Choosing operators to bound an ionization energy: 5 electrons in 5 orbitals of the radical [CH]=[Si](N)O

The radical CH₄NOSi (SMILES [CH]=[Si](N)O). Bond lengths in Å: C–Si 1.77. We keep 5 electrons in 5 localized ROHF/6-31G orbitals of the doublet, and freeze the other 34. Filled in the mean field: 1 = σ(C–Si), 2 = sp(C). Half filled: 3 = π(C–Si). Empty: 4 = π*(C–Si), 5 = σ*(C–Si).

Let a_p and b_p remove an up and a down electron from orbital p, and E_pq = a_p†a_q + b_p†b_q. Then H = Σ h_pq E_pq + ½ Σ (pq|rs) (E_pq E_rs − δ_qr E_ps) is defined by these rounded integrals, with h_pq = h_qp and (pq|rs) = (qp|rs) = (rs|pq). Any others are set to zero. That can drop small repulsion integrals, apart from their mean field, which we add to h. With that and the rounding, this H is only a model of the active space. Energies are in millihartree.
h11 = −2388, h22 = −2166, h33 = −1953, h44 = −1345, h55 = −1695, h12 = −248, h15 = −310, h25 = −64, h34 = −278
(11|11) = 560, (11|22) = 396, (11|33) = 414, (11|44) = 354, (11|55) = 497, (22|22) = 576, (22|33) = 436, (22|44) = 298, (22|55) = 425, (33|33) = 442, (33|44) = 317, (33|55) = 416, (44|44) = 342, (44|55) = 345, (55|55) = 494
(12|12) = 29, (13|13) = 42, (14|14) = 23, (15|15) = 113, (23|23) = 53, (24|24) = 19, (25|25) = 37, (34|34) = 77, (35|35) = 21, (45|45) = 30
(11|12) = 34, (11|15) = 44, (11|25) = 46, (11|34) = 36, (22|12) = 34, (22|15) = 103, (22|25) = −11, (22|34) = 112, (33|12) = 28, (33|15) = 80, (33|25) = 10, (33|34) = 94, (44|12) = 10, (44|15) = −8, (44|25) = 20, (44|34) = −4, (55|12) = 28, (55|15) = 80, (55|25) = 30, (55|34) = 61
(12|15) = 23, (12|25) = 17, (12|34) = 10, (13|14) = −10, (13|23) = 24, (13|24) = 15, (13|35) = 7, (13|45) = 30, (14|23) = 3, (14|24) = −2, (14|35) = 17, (14|45) = −17, (15|25) = −2, (15|34) = 71, (23|24) = 28, (23|35) = 8, (23|45) = 10, (24|35) = 3, (24|45) = 9, (25|34) = −9

Let E₁ be the lowest energy of this finite-basis H for 5 electrons with total spin 1/2 (sector 1), and E₂ that for 4 electrons with total spin 1 (sector 2), in the same orbitals. To bound E₂ − E₁ we need both energies from both sides. ⟨H⟩ is linear in the moments γ_pq = ⟨E_pq⟩ and Γ(pq|rs) = ⟨E_pq E_rs⟩ − δ_qr γ_ps, the spin-free one- and two-electron reduced density matrices (RDMs). As H is real, we can take the state to be real, with γ_pq = γ_qp and Γ(pq|rs) = Γ(rs|pq) = Γ(qp|sr). Minimizing ⟨H⟩ over all values of the moments that meet a chosen set of necessary conditions is a semidefinite program, and gives a lower bound (the variational 2-RDM method, or bootstrap).

Our operators are the excitations E_pq, the triplet excitations M_pq = √6 b_p†a_q, the singlet pairs S_pq = b_q a_p + b_p a_q, the triplet pairs T_pq = √6 a_q a_p, the hole pairs S† and T†, and c_p = √2 a_p and c†. The square roots only clear fractions. Averaging a state over all directions of its spin leaves γ and Γ unchanged, so we always do so, for trial states too. Then γ and Γ determine the averages of our operators' products. Normal ordering gives
⟨E_pq†E_rs⟩ = δ_pr γ_qs + Γ(qp|rs)
⟨M_pq†M_rs⟩ = 3δ_pr γ_qs − Γ(qp|rs) − 2Γ(qs|rp)
⟨S_pq†S_rs⟩ = Γ(pr|qs) + Γ(ps|qr)
⟨T_pq†T_rs⟩ = Γ(pr|qs) − Γ(ps|qr)
For holes, add 2δ_pq w_rs + 2δ_rs w_pq − δ_ps w_rq − δ_rq w_ps to each Γ(pq|rs), where w = δ − γ.

The N-representability conditions that we impose are:
- Sum rules, two for the number of electrons and one for the total spin: in sector 1, Σ γ_pp = 5, Σ_r Γ(pq|rr) = 4γ_pq and Σ Γ(pq|qp) = −4, and in sector 2, Σ γ_pp = 4, Σ_r Γ(pq|rr) = 3γ_pq and Σ Γ(pq|qp) = −4.
- Box bounds: 0 ≤ γ_pp ≤ 2, 0 ≤ Γ(pp|qq) ≤ 4, and any other γ is within ±1 and Γ within ±2.
- ⟨A†A⟩ ≥ 0 for each single operator A above.
- The square O†O has ⟨O†O⟩ ≥ 0 for every real combination O of the operators in a chosen basis, so that their moment matrix ⟨A†B⟩ is positive semidefinite. It has a block for each type of operator, and the constant 1 counts as type E. Complete blocks give the P (S, T), Q (S†, T†) and G (E, M) conditions.

This H is small enough to diagonalize, so we do that first. To make a trial state for each sector, we take the main kets of its exact lowest state, and optimize and round their amplitudes. Each trial state, which we don't normalize, gives an upper bound. In its kets, pq creates the singlet pair a_p†b_q† + a_q†b_p†, pp creates a_p†b_p†, and a lone p creates a_p†.
ψ₁ = 100|11 22 3⟩ − 7|22 55 3⟩ − 5|11 22 4⟩ + 5|11 33 4⟩ − 5|15 22 4⟩ − 3|11 55 3⟩ + 2|11 25 4⟩ − 2|11 44 3⟩ − 2|22 44 3⟩ + 2|22 45 1⟩ − |12 55 3⟩
Its energy is U₁ ≈ −6814.658, and its correlation energy, counted from its first ket, is 21. The orbitals hold 1.98, 1.99, 0.99, 0.01 and 0.02 electrons, each rounded separately.

ψ₂ = 100|11 2 3⟩ − 41|22 1 3⟩ + 21|11 2 4⟩ + 8|15 2 3⟩ − 7|55 2 3⟩ − 5|22 1 4⟩ + 4|11 3 5⟩ − 3|13 2 5⟩ − 2|22 4 5⟩ − 2|33 1 4⟩ − 2|45 1 2⟩ − 2|55 2 4⟩ − |33 2 4⟩ − |44 2 3⟩
Its energy is U₂ ≈ −6516.371, and its correlation energy, counted from the determinant of its most occupied natural orbitals, is 12.8. The orbitals hold 1.84, 1.14, 0.96, 0.04 and 0.03 electrons, each rounded separately. We also solve each sector with complete blocks beforehand, and use those bounds and the exact energies to decide when to stop.

Each sector's gap is its U minus its lower bound, a gain is a rise of that bound, and the window on E₂ − E₁ is the sum of the two gaps. We use one basis for both sectors. We start with the operators that come nearest to annihilating ψ₁:
Block E: all but the constant, E11, E22, E31, E32, E33, E41, E42, E43, E51, E52 and E53
Block M: all but M31, M32, M33, M41, M42, M43, M51, M52 and M53
Block S: all but S11, S12, S13, S22 and S23
Block S†: all but S34†, S35†, S44†, S45† and S55†
Block T: all but T12, T13 and T23
Block T†: all but T34†, T35† and T45†
Block c: c4, c5
Block c†: c1†, c2†
The bounds are then −7892 and −7782.

At each step we look for single operators or groups of up to three that would rule out either sector's minimizer, and shortlist them by cheap estimates that use the trial states. We try each candidate by solving both sectors again, and keep the one that narrows the window most per operator. Those that we show or work through are picked afterwards: the winner, the best for each sector alone, and a sample that favours the better ones. We give each with the lowest eigenvalue that its block would have at each sector's minimizer. It can gain only where that is negative. Choices are made before rounding, and ties or very near ties are broken arbitrarily. Gains, losses and computed bounds follow from the rounded gaps, so a very small gain or loss shows as zero. Moments, matrix entries, weights and other diagnostics are each rounded from unrounded values, so they can disagree in the last digits, or show as zero when small. Numbers are computed in floating point unless they are called proved. Proved bounds are rounded outwards, and their differences come from the printed numbers. By the minimizer we mean the optimal moments, taken near their analytic centre if they aren't unique.

The dual solution is a certificate: it writes ⟨H⟩ as the bound plus nonnegative terms, such as weighted squares. A term's slack is its value in ψ, so the slacks add up to the gap and show where the bound, or ψ, falls short. In a tight certificate, an operator's square can therefore have a large weight only if the operator nearly annihilates ψ. A certificate's split into squares isn't unique, so squares that we quote in different places can come from different splits.

Step 1. The gaps are 1077 and 1266. We try 19 candidates, and show 6.
Sector 1. Terms with most slack, taking at most one from each block: 142(2 + Γ(15|34)) has 267; 113(2 + Γ(15|15)) has 210.
Sector 2. Slack in each block or other part of the certificate, leaving out any that rounds to zero: box bounds 1214, single operators 6, E 10, M 11, S 7, S† 15, T 1, T† 2.
Sector 2. The off-diagonal moments that lower the minimizer's energy most, relative to ψ₂, are γ15 = 1 (0.14 in ψ₂; coefficient −620 in ⟨H⟩, counting every term with this moment), γ34 = 0.89 (0.19 in ψ₂; coefficient −556 in ⟨H⟩), Γ(15|34) = −2 (−0.03 in ψ₂; coefficient 142 in ⟨H⟩) and Γ(15|15) = −2 (−0.12 in ψ₂; coefficient 113 in ⟨H⟩).
The minimizer in sector 2 has Γ(15|25) = 2 (−0.02 in ψ₂; coefficient −4 in ⟨H⟩) and Γ(15|15) = −2 (−0.12 in ψ₂; coefficient 113 in ⟨H⟩). For A = M51, B = M15 and C = M25,
⟨A†A⟩ = 3γ11 − 2Γ(11|55) − Γ(15|51) = 4.88
⟨A†B⟩ = −3Γ(15|15) = 6, ⟨B†B⟩ = 3γ55 − 2Γ(11|55) − Γ(15|51) = 0.22
⟨A†C⟩ = −3Γ(15|25) = −6, ⟨B†C⟩ = −2Γ(12|55) − Γ(15|52) = 0.04, ⟨C†C⟩ = 3γ55 − 2Γ(22|55) − Γ(25|52) = 0.07
So O = A − 0.9B + 0.9C has ⟨O†O⟩ = −17, against 5.0 in ψ₂.
add | eigenvalue in sector 1 | in sector 2 | gain in sector 1 | in sector 2
M32 | −7.2 | −9.1 | 175 | 178
M41 | −11 | −11 | 317 | 422
M43 | −5.0 | −5.2 | 103 | 132
M51 | −9.0 | −9.4 | 309 | 425
S11 | −5.5 | −6.1 | 294 | 422
S13 | −4.5 | −4.2 | 156 | 186
We keep M41, which moves an electron from σ(C–Si) to π*(C–Si) and flips its spin.

Step 2. The gaps are 760 and 844. We try 19 candidates, and show 6.
Sector 2. Slack by part: box bounds 682, single operators 9, E 10, M 123, S 6, S† 12, T 2.
Sector 2. Terms with most slack: 113(2 + Γ(15|15)) has 213; 56(2 + Γ(23|24)) has 112.
The minimizer in sector 2 has Γ(15|25) = 2 (−0.02 in ψ₂; coefficient −4 in ⟨H⟩) and Γ(15|15) = −2 (−0.12 in ψ₂; coefficient 113 in ⟨H⟩). For A = M51, B = M15 and C = M25,
⟨A†A⟩ = 3γ11 − 2Γ(11|55) − Γ(15|51) = 4.22
⟨A†B⟩ = −3Γ(15|15) = 6, ⟨B†B⟩ = 3γ55 − 2Γ(11|55) − Γ(15|51) = 0.47
⟨A†C⟩ = −3Γ(15|25) = −6, ⟨B†C⟩ = −2Γ(12|55) − Γ(15|52) = −0.12, ⟨C†C⟩ = 3γ55 − 2Γ(22|55) − Γ(25|52) = 0.54
So O = A − 0.9B + 0.9C has ⟨O†O⟩ = −16, against 5.0 in ψ₂.
add | eigenvalue 1 | eigenvalue 2 | gain 1 | gain 2
E31 | −2.6 | −1.8 | 69 | 40
E32 | −3.4 | −2.8 | 144 | 133
E43 | −2.1 | −2.5 | 144 | 199
M33 | −6.5 | −6.2 | 68 | 116
M51 | −7.0 | −7.2 | 250 | 257
S11 | −2.7 | −3.1 | 178 | 213
We keep M51, which moves an electron from σ(C–Si) to σ*(C–Si) and flips its spin. The new certificate in sector 2 has M51 in the square of M15 − 0.65 M34 − 0.54 M51 − 0.43 M11 + …, with weight 35, and its cross terms with M51 supply all of the coefficient 113 of Γ(15|15) in ⟨H⟩.

Step 3. The gaps are 510 and 587. We try 20 candidates, and show 6.
Sector 1. Terms with most slack: 56(2 + Γ(23|24)) has 109; the square of M35 − 0.44 M41 − 0.09 M13 + 0.08 M14 + … with weight 94 has 95; 37(2 + Γ(25|25)) has 72.
The minimizer in sector 2 has Γ(25|25) = −2 (0.00 in ψ₂; coefficient 37 in ⟨H⟩), Γ(22|22) = 0 and Γ(55|55) = 0.04. For O = S22 + S55,
⟨O†O⟩ = 2Γ(22|22) + 2Γ(55|55) + 4Γ(25|25) = 0.00 + 0.08 − 8.00 = −7.92, against 0.57 in ψ₂.
add | eigenvalue 1 | eigenvalue 2 | gain 1 | gain 2
E32 | −3.0 | −3.3 | 140 | 147
E32, E42, E53 | −5.2 | −5.4 | 268 | 305
M42 | −6.6 | −6.6 | 129 | 131
M52 | −5.0 | −5.5 | 77 | 86
S22 | −6.3 | −6.9 | 215 | 230
S44†, S55† | −4.3 | −4.3 | 114 | 111
We keep S22, which takes a singlet pair from sp(C).

Step 4. The gaps are 294.7 and 357. We try 20 candidates, and show 10.
Sector 1. Off the diagonal, the energy is lowered most by Γ(15|34) = −1.63 (−0.12 in ψ₁; coefficient 142 in ⟨H⟩), γ12 = 0.21 (0.00 in ψ₁; coefficient −496 in ⟨H⟩), Γ(13|24) = −2 (0.00 in ψ₁; coefficient 30 in ⟨H⟩) and Γ(25|34) = 2 (0.04 in ψ₁; coefficient −18 in ⟨H⟩).
Sector 2. Slack by part: box bounds 150, E 9, M 168, S 18, S† 9, T 3.
The minimizer in sector 2 has Γ(25|34) = 2 (−0.01 in ψ₂; coefficient −18 in ⟨H⟩), γ33 = 0.92, γ55 = 0.38, Γ(25|52) = −0.34 and Γ(34|43) = 0.06. For O = E25 − 0.8 E43,
⟨O†O⟩ = [γ55 + Γ(25|52)] + 0.64[γ33 + Γ(34|43)] − 1.6Γ(25|34) = 0.04 + 0.63 − 3.20 = −2.53, against 0.64 in ψ₂.
add | eigenvalue 1 | eigenvalue 2 | gain 1 | gain 2
E11 | −0.019 | −1.0 | 0.0 | 65
E42 | −2.1 | −2.0 | 45.0 | 34
E43 | −2.0 | −2.3 | 107.5 | 168
M53 | −2.7 | −3.9 | 71.5 | 180
S23 | −1.8 | −2.1 | 31.7 | 74
S35† | −2.7 | −2.6 | 58.9 | 60
T13 | −2.0 | −3.2 | 56.9 | 154
T23 | −3.3 | −4.4 | 41.3 | 98
T35† | −2.2 | −1.4 | 48.7 | 30
T35†, T45† | −3.0 | −3.8 | 94.5 | 63
We keep E43, which moves an electron from π(C–Si) to π*(C–Si).

Step 5. The gaps are 187.2 and 189.1. We try 16 candidates, and show 7.
Sector 1. Terms with most slack: 18(2 + Γ(13|24)) has 36; 16(2 + Γ(23|35)) has 32; 14(2 + Γ(13|35)) has 28.
Sector 2. Terms with most slack: 18(2 + Γ(13|24)) has 36; 16(2 + Γ(23|35)) has 32.
The minimizer in sector 1 has Γ(13|24) = −2 (0.00 in ψ₁; coefficient 30 in ⟨H⟩) and Γ(14|23) = 0.97 (0.00 in ψ₁; coefficient 6 in ⟨H⟩). For A = T12† and B = T34†,
⟨A†A⟩ = 6 − 3γ11 − 3γ22 + Γ(11|22) − Γ(12|21) = 0.25
⟨A†B⟩ = Γ(13|24) − Γ(14|23) = −2.97, ⟨B†B⟩ = 6 − 3γ33 − 3γ44 + Γ(33|44) − Γ(34|43) = 0.61
So O = A + 0.9B has ⟨O†O⟩ = −4.6, against 2.4 in ψ₁.
add | eigenvalue 1 | eigenvalue 2 | gain 1 | gain 2
E42 | −2.2 | −2.4 | 47.7 | 45.2
E53 | −2.7 | −2.9 | 69.5 | 66.2
M31 | −2.1 | −2.2 | 39.8 | 49.5
M33 | −6.0 | −5.1 | 63.8 | 67.4
S13 | −1.4 | −1.6 | 29.7 | 45.3
S35† | −2.6 | −2.5 | 58.0 | 58.9
T34† | −2.6 | −2.2 | 15.0 | 14.9
We keep E53, which moves an electron from π(C–Si) to σ*(C–Si).

Step 6. The gaps are 117.7 and 122.9. We try 22 candidates, and show 6.
The minimizer in sector 2 has Γ(13|24) = −2 (−0.02 in ψ₂; coefficient 30 in ⟨H⟩), γ11 = 1.65, γ44 = 0.09, Γ(13|31) = −1.08 and Γ(24|42) = −0.04. For O = E24 + 0.9 E31,
⟨O†O⟩ = [γ44 + Γ(24|42)] + 0.81[γ11 + Γ(13|31)] + 1.8Γ(13|24) = 0.05 + 0.46 − 3.60 = −3.09, against 0.70 in ψ₂.
add | eigenvalue 1 | eigenvalue 2 | gain 1 | gain 2
1 | −0.10 | −0.30 | 3.0 | 22.4
E31 | −2.0 | −1.8 | 44.6 | 42.5
E41 | −0.44 | −1.0 | 11.4 | 20.6
M32 | −2.6 | −1.6 | 39.0 | 29.0
M33 | −1.4 | −0.61 | 6.3 | 12.8
T35†, T45† | −0.56 | −0.0038 | 3.3 | 0.0
We keep E31, which moves an electron from σ(C–Si) to π(C–Si).

Step 7. The gaps are 73.1 and 80.4. We try 19 candidates, and show 9.
The minimizer in sector 1 has Γ(15|34) = −0.33 (−0.12 in ψ₁; coefficient 142 in ⟨H⟩), Γ(15|15) = −0.42 (−0.14 in ψ₁; coefficient 113 in ⟨H⟩), γ11 = 1.86, γ33 = 1.25, γ55 = 0.115, Γ(15|43) = 0.01, Γ(15|51) = −0.007 and Γ(34|43) = −0.04. For O = E15 + 0.3 E43 + 0.2 E51,
⟨O†O⟩ = [γ55 + Γ(15|51)] + 0.09[γ33 + Γ(34|43)] + 0.04[γ11 + Γ(15|51)] + 0.6Γ(15|34) + 0.4Γ(15|15) + 0.12Γ(15|43) = 0.108 + 0.109 + 0.074 − 0.198 − 0.168 + 0.001 = −0.074, against 0.068 in ψ₁.
add | eigenvalue 1 | eigenvalue 2 | gain 1 | gain 2
E11 | −0.063 | −0.44 | 2.7 | 32.1
E22 | −0.19 | −0.33 | 5.7 | 12.4
E32 | −1.4 | −2.0 | 7.3 | 12.7
E51 | −0.13 | −0.10 | 21.9 | 14.0
M32 | −1.4 | −1.4 | 12.5 | 8.6
S13 | −0.053 | −0.30 | 0.8 | 18.1
S34† | −1.7 | −1.8 | 16.1 | 11.3
S35† | −0.29 | −0.19 | 3.9 | 6.8
S44† | −0.10 | −0.054 | 3.2 | 1.8
We keep E51, which moves an electron from σ(C–Si) to σ*(C–Si). To see why E15 and E51 go together, note that E15|22 55 3⟩ = E51|11 22 3⟩. These kets have amplitudes −7 and 100 in ψ₁, so they cancel in E15 + 0.07 E51. Its square averages to 0.014 in ψ₁, against 0.024 for E15 alone. The new certificate in sector 1 has E51 in the square of E15 + 0.42 E34 − 0.25 E44 + 0.17 E51 + …, with weight 210, and its cross terms with E51 supply 70 of the coefficient 113 of Γ(15|15) in ⟨H⟩.

Step 8. The gaps are 51.2 and 66.4. We try 21 candidates, and show 6.
Sector 1. Terms with most slack: the square of S34 + 0.66 S55 + 0.36 S15 + 0.34 S22 + … with weight 42 has 14; the square of E14 − 0.44 E31 − 0.38 E24 + 0.31 E35 + … with weight 52 has 10.
Sector 2. Slack by part: E 29, M 26, S 4, S† 5, T 2.
Sector 2. Terms with most slack: the square of E15 − 0.72 E44 + 0.49 E34 + 0.42 E43 + … with weight 119 has 18; the square of M45 + M13 + 0.93 M23 − 0.77 M24 + … with weight 8.8 has 10.
The minimizer in sector 2 has Γ(14|23) = −1.63 (0.00 in ψ₂; coefficient 6 in ⟨H⟩), γ11 = 1.75, γ44 = 0.08, Γ(11|33) = 1.83, Γ(13|24) = −0.16, Γ(13|31) = −0.98, Γ(22|44) = 0.01 and Γ(24|42) = 0.00. For O = M24 − 0.7 M31,
⟨O†O⟩ = [3γ44 − 2Γ(22|44) − Γ(24|42)] + 0.49[3γ11 − 2Γ(11|33) − Γ(13|31)] + 1.4[Γ(13|24) + 2Γ(14|23)] = 0.22 + 1.26 − 4.79 = −3.31, against 1.5 in ψ₂.
add | eigenvalue 1 | eigenvalue 2 | gain 1 | gain 2
E11 | −0.039 | −0.44 | 1.5 | 32.8
M31 | −2.5 | −2.5 | 8.7 | 10.8
M32 | −1.3 | −1.2 | 11.7 | 7.1
S11 | −0.15 | −0.21 | 5.0 | 10.8
S34† | −1.5 | −1.4 | 15.3 | 9.9
T35†, T45† | −0.20 | −0.028 | 3.1 | 0.1
We keep E11, which counts the electrons in σ(C–Si).

Step 9. The gaps are 49.7 and 33.6. We try 18 candidates, and show 7.
Sector 2. Slack by part: E 14.0, M 12.8, S 3.7, S† 2.4, T 0.6, T† 0.1.
Sector 2. Terms with most slack: the square of M13 + 0.67 M14 + 0.64 M23 + 0.58 M35 + … with weight 20 has 6; the square of E15 + 0.57 E34 − 0.54 E44 + 0.29 E43 + … with weight 168 has 6; the square of S34 + 0.97 S15 + 0.68 S55 + 0.61 S22 + … with weight 23 has 3.2.
The minimizer in sector 1 has Γ(14|23) = −1.67 (0.00 in ψ₁; coefficient 6 in ⟨H⟩). For A = S12† and B = S34†,
⟨A†A⟩ = 2 − γ11 − γ22 + Γ(11|22) + Γ(12|21) = 0.08
⟨A†B⟩ = Γ(13|24) + Γ(14|23) = −1.85, ⟨B†B⟩ = 2 − γ33 − γ44 + Γ(33|44) + Γ(34|43) = 0.77
So O = A + 0.8B has ⟨O†O⟩ = −2.4, against 0.64 in ψ₁.
add | eigenvalue 1 | eigenvalue 2 | gain 1 | gain 2
E22 | −0.16 | −0.13 | 8.7 | 10.2
M31 | −2.6 | −2.5 | 8.0 | 5.9
S11 | −0.16 | −0.12 | 4.6 | 5.1
S12 | −1.2 | −1.5 | 7.8 | 9.0
S34† | −1.6 | −1.5 | 14.8 | 8.5
S55† | −0.13 | −0.031 | 5.4 | 0.8
T34† | −0.66 | −0.64 | 1.7 | 2.2
We keep S34†, which puts a singlet pair into π(C–Si) and π*(C–Si).

Step 10. The gaps are 34.9 and 25.12. We try 22 candidates, and show 6.
Sector 1. Terms with most slack: the square of S55 + 0.53 S44 + 0.33 S25 + 0.33 S15 + … with weight 36 has 7; the square of E15 + 0.48 E34 − 0.25 E44 + 0.22 E43 + … with weight 207 has 5.
Sector 1. Off the diagonal, the energy is lowered most by Γ(15|22) = −0.15 (0.01 in ψ₁; coefficient 206 in ⟨H⟩), γ12 = 0.07 (0.00 in ψ₁; coefficient −496 in ⟨H⟩), Γ(15|15) = −0.27 (−0.14 in ψ₁; coefficient 113 in ⟨H⟩) and Γ(11|25) = −0.16 (0.00 in ψ₁; coefficient 92 in ⟨H⟩).
Sector 2. Terms with most slack: the square of E15 + 0.59 E34 − 0.48 E44 + 0.28 E43 + … with weight 179 has 6; the square of M15 − 0.73 M12 + 0.44 M55 − 0.44 M25 + … with weight 26 has 3.0.
The minimizer in sector 2 has Γ(22|22) = 0.237 (0.28 in ψ₂), γ12 = 0.363 (0.342 in ψ₂; coefficient −496 in ⟨H⟩), γ22 = 1.112 (1.136 in ψ₂), γ11 = 1.798, Γ(11|11) = 1.61, Γ(11|12) = 0.363, Γ(11|22) = 1.928, Γ(12|21) = −0.93 and Γ(12|22) = 0.342. For O = E22 − 0.6 E21 − 0.5 E11,
⟨O†O⟩ = [γ22 + Γ(22|22)] + 0.36[γ11 + Γ(12|21)] + 0.25[γ11 + Γ(11|11)] − 1.2[γ12 + Γ(12|22)] − Γ(11|22) + 0.6Γ(11|12) = 1.349 + 0.312 + 0.852 − 0.846 − 1.928 + 0.218 = −0.043, against 0.016 in ψ₂.
add | eigenvalue 1 | eigenvalue 2 | gain 1 | gain 2
1 | −0.032 | −0.024 | 6.2 | 8.71
E22 | −0.11 | −0.13 | 4.5 | 10.46
E32 | −0.29 | −0.32 | 4.2 | 2.98
E41 | −0.066 | −0.070 | 2.1 | 2.40
E52 | −0.054 | −0.012 | 2.0 | 1.06
S55† | −0.17 | −0.043 | 6.7 | 1.71
We keep E22, which counts the electrons in sp(C). Note that E22|11 2 3⟩ = 0.5 E11|11 2 3⟩. So this ket of ψ₂ is annihilated by E22 − 0.5 E11. Its square averages to 0.32 in ψ₂, against 1.4 for E22 alone. The new certificate in sector 2 has E22 in the square of E22 − 0.73 E11 + 0.68 E12 − 0.51 E21 + …, with weight 67.

Step 11. The gaps are 30.4 and 14.66. We try 23 candidates, and show 10.
Sector 2. Terms with most slack: the square of E15 − 0.42 E44 + 0.38 E34 − 0.27 E11 + … with weight 247 has 2.7; the square of S55 + 0.96 S15 + 0.89 S34 + 0.43 S44 + … with weight 26 has 1.9; the square of M14 + 0.27 M45 − 0.22 M54 + 0.21 M35 + … with weight 42 has 1.1.
The minimizer in sector 1 has Γ(25|25) = −0.26 (−0.06 in ψ₁; coefficient 37 in ⟨H⟩), Γ(15|15) = −0.24 (−0.14 in ψ₁; coefficient 113 in ⟨H⟩), Γ(11|11) = 1.88, Γ(12|12) = −0.01, Γ(22|22) = 1.74 and Γ(55|55) = 0.041. For O = S55 + 0.13 S11 + 0.1 S22,
⟨O†O⟩ = 2Γ(55|55) + 0.0338Γ(11|11) + 0.02Γ(22|22) + 0.52Γ(15|15) + 0.4Γ(25|25) + 0.052Γ(12|12) = 0.082 + 0.064 + 0.035 − 0.125 − 0.104 − 0.001 = −0.049, against 0.035 in ψ₁.
add | eigenvalue 1 | eigenvalue 2 | gain 1 | gain 2
1 | −0.014 | −0.0072 | 3.2 | 2.72
E41 | −0.045 | −0.021 | 2.4 | 1.00
E42 | −0.047 | −0.024 | 3.1 | 1.70
E52 | −0.033 | −0.012 | 2.0 | 0.66
M33 | −0.15 | −0.033 | 1.3 | 1.43
M43 | −0.070 | −0.025 | 1.7 | 1.44
S11 | −0.12 | −0.052 | 5.6 | 2.44
S44† | −0.10 | −0.013 | 2.7 | 0.35
S44†, S55† | −0.21 | −0.049 | 8.4 | 1.60
T13, T23 | −0.0045 | −0.019 | 0.1 | 0.28
We keep S11, which takes a singlet pair from σ(C–Si). Note that S55|22 55 3⟩ = S11|11 22 3⟩. These kets have amplitudes −7 and 100 in ψ₁, so they cancel in S55 + 0.07 S11. Its square averages to 0.0044 in ψ₁, against 0.024 for S55 alone. The new certificate in sector 1 has S11 in the square of S55 + 0.66 S44 + 0.25 S25 + 0.15 S11 + …, with weight 51, and its cross terms with S11 supply 30 of the coefficient 113 of Γ(15|15) in ⟨H⟩.

Step 12. The gaps are 24.80 and 12.22. We try 19 candidates, and show 6.
Sector 1. Slack by part: E 12.4, M 3.8, S 4.7, S† 3.1, T 0.5, T† 0.3.
Sector 1. Terms with most slack: the square of S55 + 0.66 S44 + 0.29 S25 + 0.2 S33 + … with weight 50 has 4.1; the square of E24 + 0.92 E13 + 0.81 E54 + 0.68 E23 + … with weight 34 has 4.1.
Sector 1. Off the diagonal, the energy is lowered most by γ12 = 0.05 (0.00 in ψ₁; coefficient −496 in ⟨H⟩), Γ(15|34) = −0.19 (−0.12 in ψ₁; coefficient 142 in ⟨H⟩), Γ(13|24) = −0.25 (0.00 in ψ₁; coefficient 30 in ⟨H⟩) and Γ(11|25) = −0.08 (0.00 in ψ₁; coefficient 92 in ⟨H⟩).
The minimizer in sector 2 has Γ(13|24) = −0.15 (−0.02 in ψ₂; coefficient 30 in ⟨H⟩) and Γ(14|23) = 0.12 (0.00 in ψ₂; coefficient 6 in ⟨H⟩). For A = T34, B = T15 and C = T12,
⟨A†A⟩ = Γ(33|44) − Γ(34|43) = 0.001
⟨A†B⟩ = Γ(13|54) − Γ(14|53) = −0.002, ⟨B†B⟩ = Γ(11|55) − Γ(15|51) = 0.01
⟨A†C⟩ = Γ(13|24) − Γ(14|23) = −0.28, ⟨B†C⟩ = Γ(11|25) − Γ(12|51) = −0.23, ⟨C†C⟩ = Γ(11|22) − Γ(12|21) = 2.91
So O = A + 0.8B + 0.2C has ⟨O†O⟩ = −0.065, against 0.084 in ψ₂.
add | eigenvalue 1 | eigenvalue 2 | gain 1 | gain 2
E32 | −0.15 | −0.16 | 2.60 | 1.73
E41 | −0.034 | −0.015 | 1.46 | 0.23
E52 | −0.015 | −0.014 | 0.86 | 0.48
S13 | −0.080 | −0.046 | 3.47 | 2.38
S35† | −0.10 | −0.0073 | 1.74 | 0.26
T12 | −0.010 | −0.047 | 0.24 | 0.64
We keep S13, which takes a singlet pair from σ(C–Si) and π(C–Si). Note that S45|15 22 4⟩ = S13|11 22 3⟩ and S45|22 45 1⟩ = −2 S13|11 22 3⟩. In ψ₁, |15 22 4⟩, |22 45 1⟩ and |11 22 3⟩ have amplitudes −5, 2 and 100, so they cancel in S45 + 0.09 S13. Its square averages to 0.00044 in ψ₁, against 0.0083 for S45 alone. The new certificate in sector 1 has S13 in the square of S45 − 0.22 S14 + 0.2 S24 + 0.16 S13 + …, with weight 84, and its cross terms with S13 supply 26 of the coefficient 34 of Γ(14|35) in ⟨H⟩.

Step 13. The gaps are 21.33 and 9.84. We try 19 candidates, and show 10.
The minimizer in sector 1 has Γ(23|35) = −0.31 (0.00 in ψ₁; coefficient 16 in ⟨H⟩) and γ33 = 1.10 (0.99 in ψ₁). For A = S23† and B = S35†,
⟨A†A⟩ = 2 − γ22 − γ33 + Γ(22|33) + Γ(23|32) = 0.01
⟨A†B⟩ = −γ25 + Γ(23|35) + Γ(25|33) = −0.32, ⟨B†B⟩ = 2 − γ33 − γ55 + Γ(33|55) + Γ(35|53) = 0.86
So O = A + 0.3B has ⟨O†O⟩ = −0.10, against 0.093 in ψ₁.
add | eigenvalue 1 | eigenvalue 2 | gain 1 | gain 2
E32 | −0.15 | −0.21 | 2.53 | 1.71
E42 | −0.054 | −0.019 | 2.83 | 1.43
E52 | −0.014 | −0.012 | 0.70 | 0.53
M42 | −0.081 | −0.018 | 0.64 | 0.06
M53 | −0.067 | −0.019 | 0.59 | 0.24
S12 | −0.072 | −0.15 | 0.67 | 1.09
S35† | −0.10 | −0.0045 | 2.22 | 0.17
S55† | −0.062 | −0.035 | 2.39 | 0.99
T13, T23 | −0.0068 | −0.014 | 0.03 | 0.42
T23 | −0.0043 | −0.012 | 0.02 | 0.19
We keep E42, which moves an electron from sp(C) to π*(C–Si). The new certificate in sector 1 has E42 in the square of E13 + 0.72 E23 + 0.63 E54 + 0.15 E42 + …, with weight 45, and its cross terms with E42 supply 14 of the coefficient 30 of Γ(13|24) in ⟨H⟩.

Step 14. The gaps are 18.50 and 8.41. We try 19 candidates, and show 10.
The minimizer in sector 1 has γ34 = −0.09 (−0.05 in ψ₁; coefficient −556 in ⟨H⟩) and Γ(11|11) = 1.89 (1.97 in ψ₁). For A = E11, B = E55, C = E34 and D = 1,
⟨A†A⟩ = γ11 + Γ(11|11) = 3.836
⟨A†B⟩ = Γ(11|55) = 0.0258, ⟨B†B⟩ = γ55 + Γ(55|55) = 0.083
⟨A†C⟩ = Γ(11|34) = −0.1573, ⟨B†C⟩ = Γ(34|55) = 0.0167, ⟨C†C⟩ = γ44 + Γ(34|43) = 0.056
⟨A†D⟩ = γ11 = 1.9437, ⟨B†D⟩ = γ55 = 0.0450, ⟨C†D⟩ = γ34 = −0.0905, ⟨D†D⟩ = 1
So O = A + 0.9B − 0.7C − 2D has ⟨O†O⟩ = −0.014, against 0.011 in ψ₁.
add | eigenvalue 1 | eigenvalue 2 | gain 1 | gain 2
1 | −0.012 | −0.0051 | 2.19 | 1.43
E32 | −0.095 | −0.16 | 1.35 | 0.88
E33 | −0.044 | −0.025 | 2.19 | 1.43
M33 | −0.079 | −0.0072 | 0.53 | 0.14
M33, M43, M52 | −0.12 | −0.019 | 1.54 | 0.50
M53 | −0.065 | −0.015 | 0.66 | 0.17
S12 | −0.037 | −0.15 | 0.55 | 1.07
S23 | −0.12 | −0.082 | 1.55 | 0.72
S55† | −0.068 | −0.034 | 2.48 | 0.90
T12 | −0.0038 | −0.030 | 0.09 | 0.25
We keep the constant.

Step 15. The gaps are 16.31 and 6.98. We try 20 candidates, and show 5.
The minimizer in sector 1 has Γ(22|22) = 1.752 (1.99 in ψ₁), Γ(11|11) = 1.903 (1.97 in ψ₁), γ11 = 1.947, γ22 = 1.861, γ55 = 0.04, Γ(12|12) = −0.008, Γ(15|15) = −0.19, Γ(25|25) = −0.16 and Γ(55|55) = 0.03. For O = S11† + 0.6 S22† + 0.1 S55†,
⟨O†O⟩ = [4 − 4γ11 + 2Γ(11|11)] + 0.36[4 − 4γ22 + 2Γ(22|22)] + 0.01[4 − 4γ55 + 2Γ(55|55)] + 2.4Γ(12|12) + 0.4Γ(15|15) + 0.24Γ(25|25) = 0.018 + 0.022 + 0.039 − 0.019 − 0.076 − 0.038 = −0.054, against 0.0083 in ψ₁.
add | eigenvalue 1 | eigenvalue 2 | gain 1 | gain 2
E32 | −0.069 | −0.14 | 0.99 | 0.66
M43 | −0.024 | −0.0065 | 0.68 | 0.12
S12 | −0.012 | −0.11 | 0.19 | 1.03
S55† | −0.060 | −0.026 | 1.98 | 0.58
T13 | −0.0024 | −0.0027 | 0.03 | 0.05
We keep S55†, which puts a singlet pair into σ*(C–Si). Note that S11†|22 55 3⟩ = S55†|11 22 3⟩. These kets have amplitudes −7 and 100 in ψ₁, so they cancel in S11† + 0.07 S55†. Its square averages to 0.0017 in ψ₁, against 0.021 for S11† alone. The new certificate in sector 1 has S55† in the square of S11† + 0.82 S22† + 0.63 S15† + 0.14 S55† + …, with weight 28, and its cross terms with S55† supply 13 of the coefficient 37 of Γ(25|25) in ⟨H⟩.

Step 16. The gaps are 14.33 and 6.40. We try 18 candidates, and show 8.
Sector 1. Slack by part: E 6.3, M 2.0, S 2.7, S† 2.2, T 0.5, T† 0.6.
Sector 1. Terms with most slack: the square of E13 + 0.74 E23 + 0.63 E54 + 0.57 E24 + … with weight 58 has 3.0; the square of S55 + 0.65 S44 + 0.25 S15 + 0.22 S25 + … with weight 55 has 1.4; the square of S22† + 0.42 S12† + 0.35 S33† + 0.31 S15† + … with weight 47 has 1.3.
Sector 2. Terms with most slack: the square of E13 + 0.92 E23 + 0.64 E24 + 0.36 E54 + … with weight 56 has 1.0; the square of S55 + 0.62 S44 + 0.46 S15 + 0.32 S34 + … with weight 41 has 0.9; the square of M11 + 0.98 M55 − 0.73 M15 − 0.68 M12 + … with weight 30 has 0.8.
Sector 2. Off the diagonal, the energy is lowered most by Γ(11|25) = −0.10 (−0.04 in ψ₂; coefficient 92 in ⟨H⟩), γ12 = 0.352 (0.342 in ψ₂; coefficient −496 in ⟨H⟩) and Γ(15|34) = −0.059 (−0.026 in ψ₂; coefficient 142 in ⟨H⟩).
The minimizer in sector 2 has Γ(23|35) = −0.02 (0.02 in ψ₂; coefficient 16 in ⟨H⟩) and Γ(25|33) = −0.040 (−0.006 in ψ₂; coefficient 20 in ⟨H⟩). For A = S23, B = S35 and C = S13,
⟨A†A⟩ = Γ(22|33) + Γ(23|32) = 0.13
⟨A†B⟩ = Γ(23|35) + Γ(25|33) = −0.056, ⟨B†B⟩ = Γ(33|55) + Γ(35|53) = 0.00
⟨A†C⟩ = Γ(12|33) + Γ(13|32) = 0.34, ⟨B†C⟩ = Γ(13|35) + Γ(15|33) = 0.02, ⟨C†C⟩ = Γ(11|33) + Γ(13|31) = 0.82
So O = A + B − 0.4C has ⟨O†O⟩ = −0.14, against 0.017 in ψ₂.
add | eigenvalue 1 | eigenvalue 2 | gain 1 | gain 2
E32 | −0.068 | −0.13 | 1.01 | 0.84
E41 | −0.014 | −0.017 | 0.60 | 0.37
M31 | −0.00085 | −0.013 | 0.02 | 0.04
M33 | −0.058 | −0.0062 | 0.27 | 0.11
M42 | −0.018 | −0.000006 | 0.09 | 0.00
S12 | −0.019 | −0.10 | 0.26 | 0.87
S23 | −0.087 | −0.073 | 1.10 | 1.00
T12 | −0.0027 | −0.024 | 0.06 | 0.20
We keep S23, which takes a singlet pair from sp(C) and π(C–Si).

Step 17. The gaps are 13.23 and 5.40. We try 24 candidates, and show 9.
The minimizer in sector 1 has γ33 = 1.09 (0.99 in ψ₁) and Γ(12|33) = 0.08 (0.00 in ψ₁; coefficient 56 in ⟨H⟩). For A = S23†, B = S13† and C = S45†,
⟨A†A⟩ = 2 − γ22 − γ33 + Γ(22|33) + Γ(23|32) = 0.0052
⟨A†B⟩ = −γ12 + Γ(12|33) + Γ(13|32) = 0.0089, ⟨B†B⟩ = 2 − γ11 − γ33 + Γ(11|33) + Γ(13|31) = 0.031
⟨A†C⟩ = Γ(24|35) + Γ(25|34) = 0.032, ⟨B†C⟩ = Γ(14|35) + Γ(15|34) = −0.191, ⟨C†C⟩ = 2 − γ44 − γ55 + Γ(44|55) + Γ(45|54) = 1.96
So O = A − 0.7B − 0.1C has ⟨O†O⟩ = −0.0056, against 0.017 in ψ₁.
add | eigenvalue 1 | eigenvalue 2 | gain 1 | gain 2
E52 | −0.0058 | −0.0079 | 0.35 | 0.60
M33 | −0.0017 | −0.0041 | 0.04 | 0.07
M43 | −0.022 | −0.0036 | 0.67 | 0.07
S12 | −0.013 | −0.12 | 0.23 | 0.80
S35†, S45† | −0.010 | −0.0014 | 0.21 | 0.01
S44† | −0.025 | −0.0034 | 0.66 | 0.11
S45† | −0.0054 | 0 | 0.03 | 0.00
T13 | −0.0034 | −0.0023 | 0.03 | 0.03
T13, T23 | −0.0062 | −0.0071 | 0.05 | 0.18
We keep S12, which takes a singlet pair from σ(C–Si) and sp(C).

Step 18. The gaps are 13.00 and 4.60. We try 23 candidates, and show 6.
The minimizer in sector 1 has Γ(11|11) = 1.92 (1.97 in ψ₁). For A = S11†, B = S55† and C = S44†,
⟨A†A⟩ = 4 − 4γ11 + 2Γ(11|11) = 0.0359
⟨A†B⟩ = 2Γ(15|15) = −0.353, ⟨B†B⟩ = 4 − 4γ55 + 2Γ(55|55) = 3.91
⟨A†C⟩ = 2Γ(14|14) = −0.199, ⟨B†C⟩ = 2Γ(45|45) = 0.03, ⟨C†C⟩ = 4 − 4γ44 + 2Γ(44|44) = 3.87
So O = A + 0.1B + 0.05C has ⟨O†O⟩ = −0.0055, against 0.0074 in ψ₁.
add | eigenvalue 1 | eigenvalue 2 | gain 1 | gain 2
E41 | −0.0084 | −0.0038 | 0.41 | 0.24
E52 | −0.0047 | −0.0059 | 0.30 | 0.39
M31, M32, M53 | −0.030 | −0.011 | 0.72 | 0.62
M32, M53 | −0.027 | −0.0068 | 0.61 | 0.34
M33 | −0.0013 | −0.0025 | 0.03 | 0.04
S44† | −0.019 | −0.0042 | 0.69 | 0.16
We keep S44†, which puts a singlet pair into π*(C–Si). The new certificate in sector 1 has S44† in the square of S11† + 0.77 S22† + 0.54 S33† + 0.07 S44† + …, with weight 28, and its cross terms with S44† supply 7.8 of the coefficient 23 of Γ(14|14) in ⟨H⟩.

Step 19. The gaps are 12.31 and 4.44. We try 21 candidates, and show 8.
Sector 2. Terms with most slack: the square of E13 + 0.72 E23 + 0.58 E35 + 0.57 E24 + … with weight 73 has 0.9; the square of M15 − 0.74 M11 − 0.62 M55 − 0.31 M21 + … with weight 55 has 0.5.
The minimizer in sector 1 has Γ(44|44) = 0.019 (0.002 in ψ₁) and Γ(44|55) = 0.034 (0.008 in ψ₁). For A = M44, B = M55 and C = M43,
⟨A†A⟩ = 3γ44 − 3Γ(44|44) = 0.060
⟨A†B⟩ = −Γ(44|55) − 2Γ(45|54) = −0.0385, ⟨B†B⟩ = 3γ55 − 3Γ(55|55) = 0.033
⟨A†C⟩ = 3γ34 − 3Γ(34|44) = −0.319, ⟨B†C⟩ = −Γ(34|55) − 2Γ(35|54) = 0.019, ⟨C†C⟩ = 3γ33 − 2Γ(33|44) − Γ(34|43) = 3.20
So O = A + 0.9B + 0.1C has ⟨O†O⟩ = −0.011, against 0.046 in ψ₁.
add | eigenvalue 1 | eigenvalue 2 | gain 1 | gain 2
E32 | −0.019 | −0.021 | 0.52 | 0.15
E41 | −0.0057 | −0.0042 | 0.32 | 0.28
E52 | −0.0043 | −0.0059 | 0.30 | 0.40
M31 | −0.00066 | −0.0020 | 0.01 | 0.09
M32 | −0.020 | −0.0040 | 0.34 | 0.23
M43 | −0.019 | −0.0016 | 0.50 | 0.02
M52 | −0.0019 | −0.0054 | 0.04 | 0.25
T23 | −0.0025 | −0.0011 | 0.02 | 0.01
We keep E52, which moves an electron from sp(C) to σ*(C–Si).

Step 20. The gaps are 12.01 and 4.04. We try 20 candidates, and show 9.
Sector 2. Off the diagonal, the energy is lowered most by Γ(15|34) = −0.053 (−0.026 in ψ₂; coefficient 142 in ⟨H⟩), Γ(22|34) = 0.187 (0.202 in ψ₂; coefficient 224 in ⟨H⟩) and Γ(11|25) = −0.066 (−0.039 in ψ₂; coefficient 92 in ⟨H⟩).
The minimizer in sector 1 has Γ(23|35) = −0.12 (0.00 in ψ₁; coefficient 16 in ⟨H⟩) and Γ(14|23) = 0.07 (0.00 in ψ₁; coefficient 6 in ⟨H⟩). For A = E14, B = E35 and C = E32,
⟨A†A⟩ = γ44 + Γ(14|41) = 0.003
⟨A†B⟩ = Γ(14|53) = −0.001, ⟨B†B⟩ = γ55 + Γ(35|53) = 0.008
⟨A†C⟩ = Γ(14|23) = 0.074, ⟨B†C⟩ = γ25 + Γ(23|35) = −0.100, ⟨C†C⟩ = γ22 + Γ(23|32) = 0.88
So O = A − B − 0.2C has ⟨O†O⟩ = −0.021, against 0.057 in ψ₁.
add | eigenvalue 1 | eigenvalue 2 | gain 1 | gain 2
E32 | −0.020 | −0.016 | 0.53 | 0.08
M31 | −0.00044 | −0.0018 | 0.01 | 0.08
M31, M32 | −0.022 | −0.0089 | 0.42 | 0.55
M32 | −0.020 | −0.0046 | 0.38 | 0.24
M33 | −0.00086 | −0.0021 | 0.02 | 0.03
M42 | −0.000009 | −0.00047 | 0.00 | 0.02
M53 | −0.013 | −0.0016 | 0.12 | 0.06
T12 | −0.0013 | −0.010 | 0.01 | 0.18
T45† | −0.00046 | 0.0038 | 0.01 | 0.00
We keep M32, which moves an electron from sp(C) to π(C–Si) and flips its spin. The new certificate in sector 1 has M32 in the square of M14 + 0.7 M54 + 0.66 M24 − 0.13 M32 + …, with weight 15, and its cross terms with M32 supply 8.2 of the coefficient 30 of Γ(13|24) in ⟨H⟩.

Step 21. The gaps are 11.63 and 3.80. We try 18 candidates, and show 8.
The minimizer in sector 1 has γ33 = 1.07 (0.99 in ψ₁) and Γ(12|33) = 0.06 (0.00 in ψ₁; coefficient 56 in ⟨H⟩). For A = S23†, B = S13† and C = S45†,
⟨A†A⟩ = 2 − γ22 − γ33 + Γ(22|33) + Γ(23|32) = 0.003
⟨A†B⟩ = −γ12 + Γ(12|33) + Γ(13|32) = 0.0074, ⟨B†B⟩ = 2 − γ11 − γ33 + Γ(11|33) + Γ(13|31) = 0.027
⟨A†C⟩ = Γ(24|35) + Γ(25|34) = 0.033, ⟨B†C⟩ = Γ(14|35) + Γ(15|34) = −0.190, ⟨C†C⟩ = 2 − γ44 − γ55 + Γ(44|55) + Γ(45|54) = 1.96
So O = A − 0.8B − 0.1C has ⟨O†O⟩ = −0.0090, against 0.017 in ψ₁.
add | eigenvalue 1 | eigenvalue 2 | gain 1 | gain 2
E32 | −0.018 | −0.024 | 0.47 | 0.14
M31 | −0.0024 | −0.0062 | 0.04 | 0.31
M31, M42, M53 | −0.020 | −0.0093 | 0.34 | 0.43
M43 | −0.018 | −0.0014 | 0.40 | 0.02
S35†, S45† | −0.015 | −0.0037 | 0.37 | 0.05
S45† | −0.0061 | −0.0010 | 0.07 | 0.01
T13, T23 | −0.0028 | −0.0051 | 0.03 | 0.07
T23 | −0.0014 | −0.00038 | 0.01 | 0.00
We keep E32, which moves an electron from sp(C) to π(C–Si). The new certificate in sector 1 has E32 in the square of E24 + 0.92 E13 + 0.86 E23 + 0.43 E35 + 0.15 E32 + …, with weight 24, and its cross terms with E32 supply 3.1 of the coefficient 16 of Γ(23|35) in ⟨H⟩.

Step 22. The gaps are 11.16 and 3.66. We try 16 candidates, and show 9.
The minimizer in sector 1 has Γ(44|55) = 0.036 (0.008 in ψ₁) and Γ(44|44) = 0.019 (0.002 in ψ₁). For A = M44, B = M55 and C = M43,
⟨A†A⟩ = 3γ44 − 3Γ(44|44) = 0.060
⟨A†B⟩ = −Γ(44|55) − 2Γ(45|54) = −0.0380, ⟨B†B⟩ = 3γ55 − 3Γ(55|55) = 0.034
⟨A†C⟩ = 3γ34 − 3Γ(34|44) = −0.299, ⟨B†C⟩ = −Γ(34|55) − 2Γ(35|54) = 0.013, ⟨C†C⟩ = 3γ33 − 2Γ(33|44) − Γ(34|43) = 3.16
So O = A + B + 0.1C has ⟨O†O⟩ = −0.0076, against 0.049 in ψ₁.
add | eigenvalue 1 | eigenvalue 2 | gain 1 | gain 2
E41 | −0.0036 | −0.0035 | 0.22 | 0.25
M33 | −0.0015 | −0.0042 | 0.03 | 0.09
M42 | −0.00053 | −0.00062 | 0.01 | 0.03
M43 | −0.017 | −0.0022 | 0.49 | 0.04
M52 | −0.0032 | −0.0050 | 0.10 | 0.32
S35† | −0.010 | 0 | 0.31 | 0.00
T13 | −0.0038 | −0.00045 | 0.05 | 0.00
T23 | −0.0015 | −0.00053 | 0.02 | 0.00
T34† | −0.00054 | 0.0051 | 0.02 | 0.00
We keep M43, which moves an electron from π(C–Si) to π*(C–Si) and flips its spin.

With 22 operators added, the gaps are 10.67 and 3.62. We stop here, because little is left to gain in this way. Complete blocks would leave 9.67 and 2.652. This is what each of the earlier choices is now worth:
operators | loss in sector 1 if removed | in sector 2
M41 | 0.09 | 0.10
M51 | 0.31 | 0.43
S22 | 1.38 | 2.03
E43 | 21.3 | 8.21
E53 | 1.32 | 0.23
E31 | 0.57 | 0.07
E51 | 10.51 | 4.67
E11 | 2.38 | 2.40
S34† | 1.84 | 0.57
E22 | 0.46 | 1.36
S11 | 1.88 | 1.55
S13 | 1.51 | 0.72
E42 | 0.95 | 0.56
1 | 1.22 | 0.59
S55† | 1.86 | 0.18
S23 | 0.25 | 0.58
S12 | 0.21 | 0.42
S44† | 0.60 | 0.12
E52 | 0.28 | 0.35
M32 | 0.22 | 0.30
E32 | 0.56 | 0.16

The sum-of-squares certificate for the conditions that we chose, rounded to rational numbers and verified in exact arithmetic, proves E₁ ≥ −6825.33. These are some of its main squares:
weight | operator | slack
284 | E15 + 0.28 E34 − 0.27 E11 + 0.43 + … | 1.1
65 | S55 + 0.16 S44 + 0.09 S11 − 0.08 S25 + … | 0.6
53 | S22† + 0.3 S15† + 0.25 S12† + 0.21 S33† + … | 0.9
38 | M55 + 0.59 M11 − 0.53 M12 − 0.48 M15 + … | 0.8
Since E15 puts an electron into the nearly full σ(C–Si), it nearly annihilates ψ₁, and its square averages to only 0.024 there.

The sum-of-squares certificate for the conditions that we chose, rounded to rational numbers and verified in exact arithmetic, proves E₂ ≥ −6520.00. These are some of its main squares:
weight | operator | slack
285 | E15 − 0.4 E11 + 0.37 E34 + 0.37 + … | 0.48
90 | E11 + 0.82 E55 + 0.61 E25 − 1.43 + … | 0.28
78 | M15 − 0.49 M11 − 0.32 M55 − 0.21 M21 + … | 0.25
21 | M55 + 0.84 M11 + 0.43 M25 + 0.3 M21 + … | 0.33
Since E15 takes an electron from the nearly empty σ*(C–Si), it nearly annihilates ψ₂, and its square averages to only 0.038 there.

With the trial states, we have proved −6825.33 ≤ E₁ ≤ −6814.65 and −6520.00 ≤ E₂ ≤ −6516.37, and so 294.65 ≤ E₂ − E₁ ≤ 308.96. In particular, sector 1 is the lower. This holds for this rounded H, and is not a bound for the real molecule. Our earlier diagonalization gave E₂ − E₁ ≈ 299.15.